Adsorbed layer on the checkerboard lattice, with V₁, V₂, V₄ and W

The infinite checkerboard lattice consists of the integer points (x, y) with x + y odd, with metric R² = x² + y². Only symmetries that also keep the grid of points with x and y both even count. Each site has an occupation n = 0 or 1, and H = Σ V nᵢnⱼ + Σ W nᵢnⱼnₖ, counting each pair once, with couplings labelled by symmetry class. The particles model adatoms on the bridge sites of an fcc(100) face, ignoring any lower symmetry of the substrate. W acts on every image of the straight row (0,−1), (1,0), (2,1) (2 per site).

class | R² | example | pairs per site
1 | 2 | (1,0) to (0,1) | 2
2 | 4 | (−1,0) to (1,0) | 1
4 | 10 | (3,0) to (0,1) | 4

Bound the least energy per site E₀ at each coverage θ from 0 to 1, for (V₁, V₂, V₄, W) = (4, 1, 1, −1), (5, 1, 1, 1), (8, −2, 1, 1), (12, −5, −12, 5), (5, 2, −3, −2), (−12, 5, 2, −1), (4, 3, −1, −1), (4, −2, −1, −1), (6, −4, −1, −1) and (−20, 5, 3, 5).

With spatial averages θ = ⟨n⟩, P = ⟨nᵢnⱼ⟩ and T = ⟨nᵢnⱼnₖ⟩, the energy per site is E = 2V₁P₁ + V₂P₂ + 4V₄P₄ + 2WT. An inequality that holds in every state of a small cluster can be averaged over all the cluster's symmetry images. That makes it a linear constraint on these moments in any configuration, periodic or not. Below, a, b, c, … are the values on a cluster's sites, in order, and brackets give the classes of their pairs. Coexisting domains of two structures attain the chord between their points (θ, E). Kanamori's method proves a chord to be E₀ by writing E minus the chord as a sum of nonnegative terms.

For (4, 1, 1, −1), E = 8P₁ + P₂ + 4P₄ − 2T. A search of periodic cells suggests these structures, with moments (θ, P₁, P₂, P₄, T):
I: the empty lattice; (0, 0, 0, 0, 0); E = 0
II: particles only at (1,0), with periods (2,2), (2,−2) (4-site √2×√2 cell); (1/4, 0, 0, 0, 0); E = 0
III: particles only where x ≡ 0 mod 2 (2-site cell); (1/2, 0, 1/2, 0, 0); E = 1/2
IV: vacancies only at (1,0), with periods (2,2), (2,−2) (4-site √2×√2 cell); (3/4, 1/2, 1/2, 1/2, 1/2); E = 11/2
V: the full lattice; (1, 1, 1, 1, 1); E = 11

On the straight row a (0,−1), b (1,0), c (2,1) [ab, bc in class 1; abc in T], ⟨ab(1−c) + bc(1−a)⟩ = 2P₁ − 2T, so L₁ = P₁ − T ≥ 0.
Chord I–II is exact, as E = 2L₁ + 6P₁ + P₂ + 4P₄ ≥ 0.
On the square a (0,−1), b (−1,0), c (1,0), d (0,1) [ab, ac, bd, cd in class 1; ad, bc in 2], the integer N = a+b+c+d has ⟨N⟩ = 4θ and ⟨N²⟩ = 4θ + 8P₁ + 4P₂, so (N−1)(N−2) ≥ 0 gives L₂ = 1 − 4θ + 4P₁ + 2P₂ ≥ 0.
Chord II–III is exact, as E − (2θ − 1/2) = 2L₁ + (1/2)L₂ + 4P₁ + 4P₄ ≥ 0.
On (3,0), (0,1) [in class 4], L₃ = ⟨(1−a)(1−b)⟩ = 1 − 2θ + P₄ ≥ 0.
On (1,0), (0,1) [in class 1], L₄ = ⟨(1−a)(1−b)⟩ = 1 − 2θ + P₁ ≥ 0.
On the sites of L₂, N = a+b+c+d has ⟨N⟩ = 4θ and ⟨N²⟩ = 4θ + 8P₁ + 4P₂, so (N−2)(N−3) ≥ 0 gives L₅ = 3 − 8θ + 4P₁ + 2P₂ ≥ 0.
Chord III–IV is exact, as E − (20θ − 19/2) = 2L₁ + 4L₃ + 4L₄ + (1/2)L₅ ≥ 0.
On (−1,0), (1,0) [in class 2], L₆ = ⟨(1−a)(1−b)⟩ = 1 − 2θ + P₂ ≥ 0.
Chord IV–V is exact, as E − (22θ − 11) = 2L₁ + 4L₃ + 6L₄ + L₆ ≥ 0.

So at chemical potential μ the ground state has θ = 1/4 for 0 < μ < 2, θ = 1/2 for 2 < μ < 20 and θ = 3/4 for 20 < μ < 22. A linear program at fixed θ also bounds E₀, starting from the range that the one-site moment leaves each term alone (Fréchet's inequalities). The table gives its bound at the θ of II, III and IV as larger clusters are admitted, and the worst gap there, relative to the 5/2 by which III beats a random arrangement with the same θ, which has E = 3.

θ | 1/4 | 1/2 | 3/4 | gap
each term alone (Fréchet) | −1/2 | −1 | 5 | 60%
plus L on ≤ 3 sites | 0 | 0 | 11/2 | 20%
plus L on ≤ 4 sites | 0 | 1/2 | 11/2 | 0

For (5, 1, 1, 1), E = 10P₁ + P₂ + 4P₄ + 2T. The candidates are:
I: θ = 0, E = 0
II: θ = 1/4, E = 0
III: θ = 1/2, E = 1/2
VI: vacancies only where y ≡ 1 mod 4 (4-site cell); (3/4, 1/2, 1/2, 1/2, 1/4); E = 8
V: θ = 1, E = 17

Chord I–II is exact, as E = 10P₁ + P₂ + 4P₄ + 2T ≥ 0.
Chord II–III is exact, as E − (2θ − 1/2) = (1/2)L₂ + 8P₁ + 4P₄ + 2T ≥ 0.
On a (2,−1), b (−1,0), c (0,1), d (1,2), add these lines, whose means follow the arrows:
  −(c + d) − 2a → −4θ
  −bc → −P₁
  ab + ad → 2P₄
  ac − bd → 0, in a further class 3, with R² = 8
  2bcd → 2T
Over 2⁴ states the least sum is −2, so L₇ = 2 − 4θ − P₁ + 2P₄ + 2T ≥ 0.
Chord III–VI is exact, as E − (30θ − 29/2) = 2L₃ + 9L₄ + (1/2)L₅ + L₇ ≥ 0.
On the sites of L₁, L₈ = ⟨b(1−a)(1−c)⟩ = θ − 2P₁ + T ≥ 0.
Chord VI–V is exact, as E − (36θ − 19) = 4L₃ + 14L₄ + L₆ + 2L₈ ≥ 0.
So θ = 1/4 for 0 < μ < 2, θ = 1/2 for 2 < μ < 30 and θ = 3/4 for 30 < μ < 36.

For (8, −2, 1, 1), E = 16P₁ − 2P₂ + 4P₄ + 2T. The candidates are:
I: θ = 0, E = 0
III: θ = 1/2, E = −1
VII: vacancies only where y ≡ 0 mod 4 (4-site cell); (3/4, 1/2, 3/4, 1/2, 1/4); E = 9
V: θ = 1, E = 20

On the sites of L₆, L₉ = ⟨b(1−a)⟩ = θ − P₂ ≥ 0.
Chord I–III is exact, as E + 2θ = 2L₉ + 16P₁ + 4P₄ + 2T ≥ 0.
Chord III–VII is exact, as E − (40θ − 21) = 2L₃ + 17L₄ + L₇ + 2L₉ ≥ 0.
Chord VII–V is exact, as E − (44θ − 24) = 4L₃ + 20L₄ + 2L₈ + 2L₉ ≥ 0.
So θ = 1/2 for −2 < μ < 40 and θ = 3/4 for 40 < μ < 44.

For (12, −5, −12, 5), E = 24P₁ − 5P₂ − 48P₄ + 10T. The candidates are:
I: θ = 0, E = 0
VIII: particles only where 3x + y ≡ 1, 3 mod 8 (8-site cell); (1/2, 1/8, 1/4, 3/8, 0); E = −65/4
IX: vacancies only where y ≡ 0 mod 3 (6-site cell); (2/3, 1/3, 1/2, 1/2, 0); E = −37/2
V: θ = 1, E = −19

On (1,0), (3,0), (0,1) [ac in 1; ab in 2; bc in 4], (a−b+c)(a−b+c−1) ≥ 0 gives L₁₀ = θ + P₁ − P₂ − P₄ ≥ 0.
On a (0,−1), b (1,0), c (3,0), d (0,1) [ab, bd in 1; ad, bc in 2; ac, cd in 4], N = a+b−c+d has ⟨N⟩ = 2θ and ⟨N²⟩ = 4θ + 4P₁ − 4P₄, so N(N−1) ≥ 0 gives L₁₁ = θ + 2P₁ − 2P₄ ≥ 0.
On the sites of L₇, add:
  3a → 3θ
  −2(ab + ad) → −4P₄
  bd − ac → 0, in class 3
  bcd → T
Over 2⁴ states the least sum is 0, so L₁₂ = 3θ − 4P₄ + T ≥ 0.
Chord I–VIII is exact, as E + (65/2)θ = 5L₁₀ + (19/2)L₁₁ + 6L₁₂ + 4T ≥ 0.
Chord VIII–IX is exact, as E − (−(27/2)θ − 19/2) = (19/6)L₅ + (34/3)L₁₀ + (55/6)L₁₂ + (5/6)T ≥ 0.
On the sites of L₁₁, N = a+b−c+d has ⟨N⟩ = 2θ and ⟨N²⟩ = 4θ + 4P₁ − 4P₄, so (N−1)(N−2) ≥ 0 gives L₁₃ = 1 − θ + 2P₁ − 2P₄ ≥ 0.
Chord IX–V is exact, as E − (−(3/2)θ − 35/2) = 8L₈ + 5L₁₀ + 2L₁₂ + (35/2)L₁₃ ≥ 0.
So θ = 1/2 for −65/2 < μ < −27/2 and θ = 2/3 for −27/2 < μ < −3/2. At θ = 1/2 the linear program's bound, with Fréchet's inequalities always kept, drops from −65/4 to −35/2 without L₁₀ and −77/4 without L₁₂. No other single L matters there.

For (5, 2, −3, −2), E = 10P₁ + 2P₂ − 12P₄ − 4T. The candidates are:
I: θ = 0, E = 0
X: particles only where 3x + y ≡ 1 mod 8 (8-site cell); (1/4, 0, 0, 1/8, 0); E = −3/2
VIII: θ = 1/2, E = −11/4
V: θ = 1, E = −4

On (0,−1), (3,0), (0,1) [ac in 2; ab, bc in 4], (a−b+c)(a−b+c−1) ≥ 0 gives L₁₄ = θ + P₂ − 2P₄ ≥ 0.
On a (2,−1), b (−1,0), c (0,1), d (1,2) [bc, cd in 1; ac, bd in 3; ab, ad in 4; bcd in T], L₁₅ = ⟨a(1−b)(1−c)(1−d) + bd(1−a) + bc(1−a) + cd(1−a)(1−b)⟩ = θ + 2P₁ − 2P₄ − T ≥ 0.
Chord I–X is exact, as E + 6θ = 2L₁ + 2L₁₁ + 2L₁₄ + 2L₁₅ ≥ 0.
Chord X–VIII is exact, as E − (−5θ − 1/4) = (1/4)L₂ + (3/2)L₁₄ + (9/2)L₁₅ + (1/2)T ≥ 0.
On a (0,−1), b (−1,0), c (1,0), d (2,1) [ab, ac, cd in 1; bd in 4; acd in T], L₁₆ = ⟨ab(1−d) + (1−a)(1−c)(1−d) + d(1−a)(1−b)⟩ = 1 − 2θ + 3P₁ − P₄ − T ≥ 0.
Chord VIII–V is exact, as E − (−(5/2)θ − 3/2) = (1/4)L₁₂ + 2L₁₄ + (11/4)L₁₅ + (3/2)L₁₆ ≥ 0.
So θ = 1/4 for −6 < μ < −5 and θ = 1/2 for −5 < μ < −5/2. At θ = 1/2 the linear program's bound drops from −11/4 to −19/6 without L₁₄ and −3 without L₁₅. No other single L matters there.

For (−12, 5, 2, −1), E = −24P₁ + 5P₂ + 8P₄ − 2T. The candidates are:
I: θ = 0, E = 0
XI: particles only where x − y ≡ 1, 3 mod 8 (8-site cell); (1/2, 3/8, 1/4, 1/8, 1/4); E = −29/4
V: θ = 1, E = −13

On (−1,0), (1,0), (0,1) [ac, bc in 1; ab in 2], (a+b−c)(a+b−c−1) ≥ 0 gives L₁₇ = θ − 2P₁ + P₂ ≥ 0.
On the sites of L₁₁, N = a−b+c+d has ⟨N⟩ = 2θ and ⟨N²⟩ = 4θ − 4P₁ + 4P₄, so N(N−1) ≥ 0 gives L₁₈ = θ − 2P₁ + 2P₄ ≥ 0.
On a (0,−1), b (−1,0), c (1,0), d (2,1) [ab in 1; bd in 4; acd in T], L₁₉ = ⟨ad(1−c) + a(1−b)(1−d) + bd(1−a)⟩ = θ − P₁ + P₄ − T ≥ 0.
Chord I–XI is exact, as E + (29/2)θ = 3L₈ + 5L₁₇ + (3/2)L₁₈ + 5L₁₉ ≥ 0.
On the sites of L₁₁, N = a−b+c+d has ⟨N⟩ = 2θ and ⟨N²⟩ = 4θ − 4P₁ + 4P₄, so (N−1)(N−2) ≥ 0 gives L₂₀ = 1 − θ − 2P₁ + 2P₄ ≥ 0.
Chord XI–V is exact, as E − (−(23/2)θ − 3/2) = 3L₈ + 5L₁₇ + 5L₁₉ + (3/2)L₂₀ ≥ 0.
So θ = 1/2 for −29/2 < μ < −23/2. At θ = 1/2 the linear program's bound drops from −29/4 to −8 without L₈, −26/3 without L₁₇ and −17/2 without L₁₉. No other single L matters there.

For (4, 3, −1, −1), E = 8P₁ + 3P₂ − 4P₄ − 2T. The candidates are:
I: θ = 0, E = 0
X: θ = 1/4, E = −1/2
VIII: θ = 1/2, E = 1/4
XII: vacancies only where 3x + y ≡ 1 mod 8 (8-site cell); (3/4, 1/2, 1/2, 5/8, 3/8); E = 9/4
V: θ = 1, E = 5

Chord I–X is exact, as E + 2θ = 2L₁ + 2L₁₄ + 6P₁ + P₂ ≥ 0.
On a (0,−1), b (2,−1), c (−1,0), d (1,0), e (0,1), f (2,1), add:
  −(a + d + e) → −3θ
  ac + ad + bd + ce + de + df → 6P₁
  ae + bf → 2P₂
  −(bc + cf) → −2P₄
  −(adf + bde) → −2T
Over 2⁶ states the least sum is −1, so L₂₁ = 1 − 3θ + 6P₁ + 2P₂ − 2P₄ − 2T ≥ 0.
Chord X–VIII is exact, as E − (3θ − 5/4) = (3/4)L₂ + (1/2)L₁₄ + L₁₅ + (1/2)L₂₁ ≥ 0.
On a (0,−1), b (−1,0), c (1,0), d (−2,1), e (2,1), f (1,2), add:
  f − 2(b + c) − 3a → −6θ
  3(ab + ac) + 2bd + ce + ef → 10P₁
  bc → P₂
  −(af + be + cd + df) → −4P₄
  ad − bf → 0, in class 3
  −2(abd + ace) → −4T
Over 2⁶ states the least sum is −3, so L₂₂ = 3 − 6θ + 10P₁ + P₂ − 4P₄ − 4T ≥ 0.
Chord VIII–XII is exact, as E − (8θ − 15/4) = (3/4)L₅ + L₁₄ + (1/2)L₂₂ ≥ 0.
Chord XII–V is exact, as E − (11θ − 6) = L₄ + (5/2)L₆ + L₁₃ + (1/2)L₂₂ ≥ 0.
So θ = 1/4 for −2 < μ < 3, θ = 1/2 for 3 < μ < 8 and θ = 3/4 for 8 < μ < 11. At θ = 1/2 the linear program's bound drops from 1/4 to 1/5 without L₁₄. No other single L matters there.

For (4, −2, −1, −1), E = 8P₁ − 2P₂ − 4P₄ − 2T. The candidates are:
I: θ = 0, E = 0
XIII: particles only where y ≡ 0 mod 3 (6-site cell); (1/3, 0, 1/6, 1/6, 0); E = −1
III: θ = 1/2, E = −1
V: θ = 1, E = 0

Chord I–XIII is exact, as E + 3θ = 2L₁ + 2L₁₀ + L₁₁ + 2P₁ ≥ 0.
On a (0,−1), b (−1,0), c (1,0), d (0,1), e (2,1), f (1,2), add:
  −(a + b) − 2(c + d) → −6θ
  2(ac + bd + cd) + ab + ce + df + ef → 10P₁
  ad + bc → 2P₂
  −(af + be) → −2P₄
  −2(ace + bdf) → −4T
Over 2⁶ states the least sum is −2, so L₂₃ = 1 − 3θ + 5P₁ + P₂ − P₄ − 2T ≥ 0.
Chord XIII–III is exact, as E + 1 = 3L₁₀ + L₂₃ ≥ 0.
Chord III–V is exact, as E − (2θ − 2) = 2L₁₀ + 2L₁₆ ≥ 0.
So θ = 1/3 for −3 < μ < 0 and θ = 1/2 for 0 < μ < 2. At θ = 1/2 the linear program's bound drops from −1 to −3/2 without L₁₀. No other single L matters there.

For (6, −4, −1, −1), E = 12P₁ − 4P₂ − 4P₄ − 2T. The candidates are:
I: θ = 0, E = 0
III: θ = 1/2, E = −2
V: θ = 1, E = 2

Chord I–III is exact, as E + 4θ = 2L₁ + 4L₁₀ + 6P₁ ≥ 0.
Chord III–V is exact, as E − (8θ − 6) = 2L₁ + 6L₄ + 4L₁₀ ≥ 0.
So θ = 1/2 for −4 < μ < 8.

For (−20, 5, 3, 5), E = −40P₁ + 5P₂ + 12P₄ + 10T. The candidates are:
I: θ = 0, E = 0
XIV: particles only at (1,0), (0,1), (2,1), (1,2), with periods (4,4), (4,−4) (16-site 2√2×2√2 cell); (1/4, 1/8, 0, 0, 0); E = −5
XI: θ = 1/2, E = −39/4
XV: vacancies only where x − y ≡ 0 mod 3 (6-site cell); (2/3, 1/2, 1/3, 1/3, 1/3); E = −11
V: θ = 1, E = −13

Chord I–XIV is exact, as E + 20θ = 10L₈ + 5L₁₇ + 5L₁₈ + 2P₄ ≥ 0.
On a (−1,−2), b (1,−2), c (0,−1), d (2,−1), e (−1,0), f (1,0), g (3,0), k (0,1), l (2,1), m (−1,2), o (1,2), add:
  6f + 3(c + k) − e − 2(b + o) → 7θ
  −2(bc + ce + dg + ek + gl + ko) − 3(ac + cf + df + fk + fl + km) → −30P₁
  2(ab + dl + mo) − ef → 5P₂
  3(ak + cm) + 2(ad + de + el + lm) + bk + bl + cg + co + do + gk → 20P₄
  ae + em − (bf + fo) → 0, in a further class 2′, with R² = 4
  be + bg + eo + go − (af + cl + dk + fm) → 0, in class 3
  2bo − 2am → 0, in a further class 5′, with R² = 16
  2(cfl + dfk) + bce + bdg + eko + glo → 8T
Over 2¹¹ states the least sum is −2, so L₂₄ = 2 + 7θ − 30P₁ + 5P₂ + 20P₄ + 8T ≥ 0.
Chord XIV–XI is exact, as E − (−19θ − 1/4) = 9L₈ + (35/8)L₁₇ + (19/4)L₁₈ + (1/8)L₂₄ ≥ 0.
On the sites of L₁₄, (a+b+c−1)(a+b+c−2) ≥ 0 gives L₂₅ = 1 − 3θ + P₂ + 2P₄ ≥ 0.
Chord XI–XV is exact, as E − (−(15/2)θ − 6) = 10L₈ + (9/2)L₁₇ + (11/2)L₂₀ + (1/2)L₂₅ ≥ 0.
Chord XV–V is exact, as E − (−6θ − 7) = 2L₃ + 10L₈ + 5L₁₇ + 5L₂₀ ≥ 0.
So θ = 1/4 for −20 < μ < −19, θ = 1/2 for −19 < μ < −15/2 and θ = 2/3 for −15/2 < μ < −6. At θ = 1/2 the linear program's bound drops from −39/4 to −133/10 without L₈ and −31/3 without L₁₇. No other single L matters there.

The searches whose results were kept took 1 s.